The size of the ground state of a Green–Sellin–Zachor potential, from energies alone

In the continuum in three dimensions, H = −½∇² + V(r) in atomic units, with V(r) = −(1 + 12/(1 + 1.5(e^(2r) − 1)))/r. Without its wavefunction, bound the ground state's kinetic energy ⟨T⟩, ⟨r²⟩, ⟨1/r⟩, the probability P of r < 0.08, and the polarizability α, defined by the second-order shift −½αF² under a potential Fz. Each gap is relative to the middle of its interval.

Bounds are rounded outwards (lower ones down, upper ones up), and the least transition energy Δ is rounded down. Gaps and other percentages come from the printed numbers.

Validated node counts give −55.15436 < E < −55.15435 for the ground state, and put the lowest p level above −2.04075. So every dipole transition costs at least Δ = 53.1136. The Thomas–Reiche–Kuhn sum Σ(Eₙ − E)|⟨n|z|0⟩|² = 0.5 then gives ⟨r²⟩ ≤ 1.5/Δ ≤ 0.028242 and ⟨T⟩ ≥ 3Δ/4 ≥ 39.835 (Bertlmann–Martin).

For any f, the ground-state energy E(δ) of H + δf is concave in δ, with slope ⟨f⟩ at 0. So ⟨f⟩ lies between (E(δ) − E)/δ and (E − E(−δ))/δ, which need only lower bounds on E(±δ) and the upper bound on E. A numerical wavefunction was used to choose the size of δ, but any δ gives valid bounds.

For f = T, which changes the mass:
δ | E(δ) above | lower | E(−δ) above | upper | gap
0.1 | −48.01 | 71 | −63.99 | 89 | 23%
0.02 | −53.6062 | 77.4 | −56.7695 | 80.8 | 4.3%
0.004 | −54.83949 | 78.71 | −55.47190 | 79.39 | 0.86%

For f = r², H − δf is unbounded below, which gives no upper bound:
δ | E(δ) above | lower
500 | −46.81877 | 0.0166
100 | −53.28683 | 0.01867
20 | −54.76787 | 0.01932

For f = 1/r:
δ | E(δ) above | lower | E(−δ) above | upper | gap
0.5 | −49.0009 | 12.30 | −61.5725 | 12.84 | 4.3%
0.1 | −53.9025 | 12.51 | −56.4169 | 12.63 | 0.95%
0.02 | −54.90313 | 12.561 | −55.40601 | 12.583 | 0.17%

For P, f is 1 inside r = 0.08 and 0 outside:
δ | E(δ) above | lower | E(−δ) above | upper | gap
20 | −49.0468 | 0.305 | −62.1006 | 0.348 | 13%
4 | −53.86618 | 0.3220 | −56.47616 | 0.3305 | 2.6%
0.8 | −54.89403 | 0.3254 | −55.41602 | 0.3271 | 0.52%

From ⟨T⟩ ≤ 79.39, Heisenberg's inequality gives ⟨r²⟩ ≥ 1.125/⟨T⟩ ≥ 0.014170, and its Coulomb version gives ⟨1/r⟩ ≤ √(⟨T⟩/0.5) ≤ 12.601. The first is exact for a Gaussian and the second for an exponential. At the uncertified true values, ⟨T⟩ ≈ 79.050, ⟨r²⟩ ≈ 0.019516 and ⟨1/r⟩ ≈ 12.572, these two inequalities miss by 27% and at most 0.02%, while the sum rule misses ⟨r²⟩ by 45% and ⟨T⟩ by 50%.

Altogether 0.01932 ≤ ⟨r²⟩ ≤ 0.028242. Since α = 2Σ|⟨n|z|0⟩|²/(Eₙ − E), Cauchy–Schwarz with the sum rule gives α ≥ ⟨r²⟩²/2.25 ≥ 0.00016 (Kirkwood), and replacing each denominator by Δ gives α ≤ 2⟨r²⟩/(3Δ) ≤ 0.00036.

The same steps for other parameters, each with its own small δ:
- V = −(1 + 5/(1 + 0.5(e^(2r) − 1)))/r has Δ = 12.536 and 9.402 ≤ ⟨T⟩ ≤ 17.83, so 0.06309 ≤ ⟨r²⟩ ≤ 0.1197, which miss the uncertified 0.085344 by 26% and 40%. Concavity gives ⟨r²⟩ ≥ 0.08471, so 0.00318 ≤ α ≤ 0.00637.
- V = −(1 + 5/(1 + 1.5(e^(2r) − 1)))/r has Δ = 7.8391 and 5.879 ≤ ⟨T⟩ ≤ 14.54, so 0.07737 ≤ ⟨r²⟩ ≤ 0.1914, which miss the uncertified 0.11255 by 31% and 70%. Concavity gives ⟨r²⟩ ≥ 0.1116, so 0.00553 ≤ α ≤ 0.0163.
- V = −(1 + 12/(1 + 0.5(e^(2r) − 1)))/r has Δ = 62.79 and 47.09 ≤ ⟨T⟩ ≤ 84.71, so 0.01328 ≤ ⟨r²⟩ ≤ 0.02389, which miss the uncertified 0.017803 by 25% and 34%. Concavity gives ⟨r²⟩ ≥ 0.01767, so 0.000138 ≤ α ≤ 0.000254.
- V = −(1 + 30/(1 + 0.5(e^(2r) − 1)))/r has Δ = 360.09 and 270.0 ≤ ⟨T⟩ ≤ 482.4, so 0.002332 ≤ ⟨r²⟩ ≤ 0.004166, which miss the uncertified 0.0031225 by 25% and 33%. Concavity gives ⟨r²⟩ ≥ 0.003094, so 0.00000425 ≤ α ≤ 0.00000772.
- V = −(1 + 30/(1 + 1.5(e^(2r) − 1)))/r has Δ = 345.86 and 259.3 ≤ ⟨T⟩ ≤ 475.4, so 0.002366 ≤ ⟨r²⟩ ≤ 0.004338, which miss the uncertified 0.0031900 by 26% and 36%. Concavity gives ⟨r²⟩ ≥ 0.003159, so 0.00000443 ≤ α ≤ 0.00000837.